Ground-state bootstrap of an anharmonic well in a magnetic field

A spinless particle of unit mass and charge moves in ℝ², with ħ = 1, in a uniform field B = 2 across the plane. H = ½(p − A)² + V, with A = ½B(−y, x) and
  V = −3(x² + y²) − 0.5(x² + y²)² − 0.5x²y² + 0.5(x² + y²)³ + x − 0.5x².
Bound the ground energy E₀ on both sides.

Bounds, including those on V and trial energies, are rounded outwards (lower ones down, upper ones up). Widths, growth factors and percentages come from the printed numbers, and keep two significant digits.

Expanded,
  H = 0.5p_x² + 0.5p_y² − xp_y + yp_x + 0.5x⁶ + 1.5x⁴y² + 1.5x²y⁴ + 0.5y⁶ − 0.5x⁴ − 1.5x²y² − 0.5y⁴ − 3x² − 2.5y² + x.
Means are averaged over the symmetry y → −y with complex conjugation. The equations of motion are
  i[H, x] = p_x + y
  i[H, y] = p_y − x
  i[H, p_x] = p_y − 3x⁵ − 6x³y² − 3xy⁴ + 2x³ + 3xy² + 6x − 1
  i[H, p_y] = −p_x − 3x⁴y − 6x²y³ − 3y⁵ + 3x²y + 2y³ + 5y
and stationarity gives
  O = y: ⟨p_y⟩ − ⟨x⟩ = 0
  O = p_x: ⟨p_y⟩ − 3⟨x⁵⟩ − 6⟨x³y²⟩ − 3⟨xy⁴⟩ + 2⟨x³⟩ + 3⟨xy²⟩ + 6⟨x⟩ − 1 = 0
  O = xy: ⟨xp_y⟩ + ⟨yp_x⟩ − ⟨x²⟩ + ⟨y²⟩ = 0
  O = xp_x: ⟨p_x²⟩ + ⟨xp_y⟩ + ⟨yp_x⟩ − 3⟨x⁶⟩ − 6⟨x⁴y²⟩ − 3⟨x²y⁴⟩ + 2⟨x⁴⟩ + 3⟨x²y²⟩ + 6⟨x²⟩ − ⟨x⟩ = 0
  O = yp_y: ⟨p_y²⟩ − ⟨xp_y⟩ − ⟨yp_x⟩ − 3⟨x⁴y²⟩ − 6⟨x²y⁴⟩ − 3⟨y⁶⟩ + 3⟨x²y²⟩ + 2⟨y⁴⟩ + 5⟨y²⟩ = 0
No operator lowers the ground energy, so ⟨O†[H, O]⟩ ≥ 0:
  O = x − iy: −⟨xp_y⟩ + ⟨yp_x⟩ + ⟨x²⟩ + ⟨y²⟩ + 1 ≥ 0
  O = p_x + ip_y: −⟨p_x²⟩ − ⟨p_y²⟩ + 3⟨x⁵p_y⟩ − 3⟨x⁴yp_x⟩ + 6⟨x³y²p_y⟩ − 6⟨x²y³p_x⟩ + 3⟨xy⁴p_y⟩ − 3⟨y⁵p_x⟩ − 2⟨x³p_y⟩ + 3⟨x²yp_x⟩ − 3⟨xy²p_y⟩ + 2⟨y³p_x⟩ − 6⟨xp_y⟩ + 5⟨yp_x⟩ + ⟨p_y⟩ + 9⟨x⁴⟩ + 18⟨x²y²⟩ + 9⟨y⁴⟩ − 4.5⟨x²⟩ − 4.5⟨y²⟩ − 5.5 ≥ 0
  O = p_x − ip_y: ⟨p_x²⟩ + ⟨p_y²⟩ − 3⟨x⁵p_y⟩ + 3⟨x⁴yp_x⟩ − 6⟨x³y²p_y⟩ + 6⟨x²y³p_x⟩ − 3⟨xy⁴p_y⟩ + 3⟨y⁵p_x⟩ + 2⟨x³p_y⟩ − 3⟨x²yp_x⟩ + 3⟨xy²p_y⟩ − 2⟨y³p_x⟩ + 6⟨xp_y⟩ − 5⟨yp_x⟩ − ⟨p_y⟩ + 9⟨x⁴⟩ + 18⟨x²y²⟩ + 9⟨y⁴⟩ − 4.5⟨x²⟩ − 4.5⟨y²⟩ − 5.5 ≥ 0
  O = p_x − ix: −⟨p_x²⟩ + ⟨xp_y⟩ − ⟨yp_x⟩ − 3⟨x⁶⟩ − 6⟨x⁴y²⟩ − 3⟨x²y⁴⟩ + 9.5⟨x⁴⟩ + 12⟨x²y²⟩ + 1.5⟨y⁴⟩ + 3⟨x²⟩ − 1.5⟨y²⟩ − ⟨x⟩ − 2.5 ≥ 0
  O = p_y − iy: −⟨p_y²⟩ + ⟨xp_y⟩ − ⟨yp_x⟩ − 3⟨x⁴y²⟩ − 6⟨x²y⁴⟩ − 3⟨y⁶⟩ + 1.5⟨x⁴⟩ + 12⟨x²y²⟩ + 9.5⟨y⁴⟩ − 1.5⟨x²⟩ + 2⟨y²⟩ − 2 ≥ 0
Products of x and p are Weyl-ordered.

The lowest Landau level and V ≥ −6.425, which a sum of squares proves, give E₀ ≥ −5.425.

By themselves, squares O†O with O above weight 3 add nothing, since their leading terms can't cancel. They count in the rows that impose both ⟨O†O⟩ ≥ 0 and ⟨O†[H, O]⟩ ≥ 0. The weights are 1 for x and y and 3 for each momentum. The table has the least and greatest ⟨H⟩ that the constraints allow, for all O up to a weight, from exactly checked semidefinite duals. The width between them is relative to E₀ − min V ≈ 3.44.

constraints | free moments | lower | upper | width | seconds
squares only | 27 | −3.10 | none | — | 0.02
both, weight 3 | 27 | −3.10 | −0.07 | 0.88 | 0.06
both, weight 4 | 48 | −2.997 | −1.19 | 0.53 | 0.2
both, weight 5 | 76 | −2.98677 | −2.65 | 0.098 | 1
both, weight 6 | 106 | −2.986197 | −2.9800 | 0.0018 | 4
both, weight 7 | 148 | −2.98617920 | −2.986168 | 3.3×10⁻⁶ | 15
both, weight 8 | 202 | −2.98617917 | −2.98617913 | 1.2×10⁻⁸ | 62

A trial state with 46 oscillator states a mode gives E₀ ≤ −2.98617916. With constraints left out at weight 6, each bound's distance from the opposite end of the best interval, [−2.98617917, −2.98617916], grows by the factor in brackets:

restriction | lower | upper
momenta appear in no product | −3.013 (×1500) | −0.43 (×410)
no product of two momenta | −2.986240 (×3.4) | −2.88 (×17)
no O above weight 3 mixes variables | −2.998 (×660) | −0.99 (×320)
⟨O†[H, O]⟩ ≥ 0 only to weight 5, stationarity kept | −2.986203 (×1.3) | −2.975 (×1.8)
⟨O†O⟩ only to weight 5 | −2.98638 (×11) | −2.894 (×15)

With ⟨H⟩ at most the trial state's energy, the constraints bound other means, beside uncertified values.

mean of | certified at weight 6 | an optimum with squares only
L = xp_y − yp_x | [1.32314, 1.32346] | 1.38
x² + y² | [1.66527, 1.66535] | 1.72
x | [−1.07487, −1.07466] | −0.76
x² − y² | [0.91313, 0.91336] | 0.79
(x² + y²)² | [3.32980, 3.33006] | 3.31

The trial states (x + iy)ᵐ exp(−(x² + y²)/4v) have energies
  m = 0: 0.25/v − 5.5v − 4.5v² + 24v³ ≤ −0.764 at v = 0.38
  m = 1: 0.5/v − 1 − 11v − 13.5v² + 96v³ ≤ −1.259 at v = 0.29
  m = 2: 0.75/v − 2 − 16.5v − 27v² + 240v³ ≤ −1.072 at v = 0.24
At B = 0, weight 6 and a trial state put the ground energy in [−3.170750, −3.170731], so the diamagnetic shift is in [0.1845518, 0.1845709]. Keeping the zero-field state adds B²⟨x² + y²⟩/8 ≈ 0.819, which is 340% above the shift's upper bound. In other fields, at weight 6:

B | E₀ | ⟨xp_y − yp_x⟩
1 | [−3.1211, −3.1190] | [0.6311, 0.6323]
3 | [−2.785, −2.766] | [2.0613, 2.0693]
4 | [−2.531, −2.495] | [2.845, 2.862]